Ising network of six spins with a mode that stretches one bond and shortens another

With Pauli matrices X, Y, Z, and no cut-off on the quanta, whose energy is the unit,
H = h + a†a + gV(a + a†), g = 0.4,
h = X₁ + X₂ + X₃ + X₄ + X₅ + X₆ + 0.5(Z₁Z₂ + Z₁Z₄ + Z₂Z₃ + Z₂Z₅ + Z₂Z₆ + Z₃Z₄ + Z₃Z₆ + Z₄Z₅ + Z₄Z₆ + Z₅Z₆),
V = Z₁Z₂ − Z₂Z₅.
Enclose the lowest energy E.

Bounds are rounded outwards (lower ones down, upper ones up). Gaps come from the printed numbers.

h has the lowest level −6.56581. With |A|² = A†A, dropping |a + gV|² leaves h − 0.16V² ≥ −6.856, where
V² = 2 − 2Z₁Z₅.
The bound ignores the commutators
C = [h, V] = −2i(Y₁Z₂ + Z₁Y₂ − Y₂Z₅ − Z₂Y₅),
D = [V, C] = −4(X₁ + X₅) − 8X₂ + 8Z₁X₂Z₅,
C†C = 16 + 8(X₁X₂ − Y₁Y₅ − Z₁Z₅ + X₂X₅).

Eigenstates have ⟨[H, Va]⟩ = ⟨(C − V)a − gV²⟩ = 0. Adding cg times this and its adjoint turns the square into |a + g(1 − c)V − gcC|², and leaves h − g²[(1 + c²)V² − c(1 − c)D + c²C†C]. Its lowest level, a lower bound on E for any c, is at least −6.755 at c = 0.05, −6.694 at 0.1, −6.670 at 0.15, −6.682 at 0.2 and −6.731 at 0.25 (near the best of eleven values tried, 10 ms in all). For c = 0.15 the operator is
h − 0.1636V² + 0.0204D − 0.0036C†C = −0.3848 + 0.9184(X₁ + X₅) + 0.8368X₂ + X₃ + X₄ + X₆ − 0.0288(X₁X₂ − Y₁Y₅ + X₂X₅) + 0.5(Z₁Z₂ + Z₁Z₄ + Z₂Z₃ + Z₂Z₅ + Z₂Z₆ + Z₃Z₄ + Z₃Z₆ + Z₄Z₅ + Z₄Z₆ + Z₅Z₆) + 0.356Z₁Z₅ + 0.1632Z₁X₂Z₅.

The adiabatic bound works with the coordinate q = (a + a†)/2 instead. The zero-point energy of an oscillator of frequency κ gives a†a ≥ (1 − κ²)q² − (1 − κ)/2, and what is left can be minimized at each q. The lowest level of h + 0.8qV is concave in q, so it lies above its chords, and its slope is at most 1.6 in size. At q = −1, −0.8, …, 1 it is at least −6.788, −6.7, −6.635, −6.591, −6.568, −6.566, −6.585, −6.625, −6.687, −6.772, −6.881. With κ = 0.7 the worst piece is −6.566 − 0.095q + 0.51q² − 0.15, at q ≈ 0.093, so E ≥ −6.721. A finer and wider grid gives −6.663 at κ = 0.82, and a coherent state at q = 0.05 gives E ≤ −6.566.

Ritz gives −6.6185 with 1 quantum, −6.62306 with 2 and −6.6235483 with 4. From below, E ≥ x if every 64×64 pivot Fₙ = h + n − x − (n + 1)g²VFₙ₊₁⁻¹V is positive, where a completed square shows Fₙ ≥ n/2 for large n. With that and Ritz at 15 quanta, E is in [−6.6235512, −6.6235511] (60 ms). Relative to the shift from h's level (≈ 0.0577) the gaps are 403% (square), 81% (commutator) and 68% (adiabatic).

uncertified means | h | V² | D | C†C
lowest level at c = 0 | −6.54 | 1.99 | 14.99 | 29.27
at c = 0.15 | −6.56 | 1.82 | 14.15 | 28.81
Ritz state, with ⟨a†a⟩ ≈ 0.018 | −6.51 | 1.74 | 13.41 | 28.71

As g varies, with the lower bounds on the left:
g | square | commutator (c) | adiabatic (κ) | E | coherent state
0.1 | −6.583 | −6.572 (0.15) | −6.576 (0.985) | [−6.570, −6.569] | −6.565
0.2 | −6.633 | −6.591 (0.15) | −6.595 (0.95) | [−6.580, −6.579] | −6.565
0.3 | −6.722 | −6.622 (0.15) | −6.622 (0.9) | [−6.597, −6.596] | −6.566
0.4 | −6.856 | −6.670 (0.15) | −6.663 (0.82) | [−6.624, −6.623] | −6.566
0.6 | −7.299 | −6.827 (0.15) | −6.801 (0.55) | [−6.720, −6.719] | −6.567
0.8 | −8.056 | −7.152 (0.15) | −7.263 (0.15) | [−6.989, −6.988] | −6.797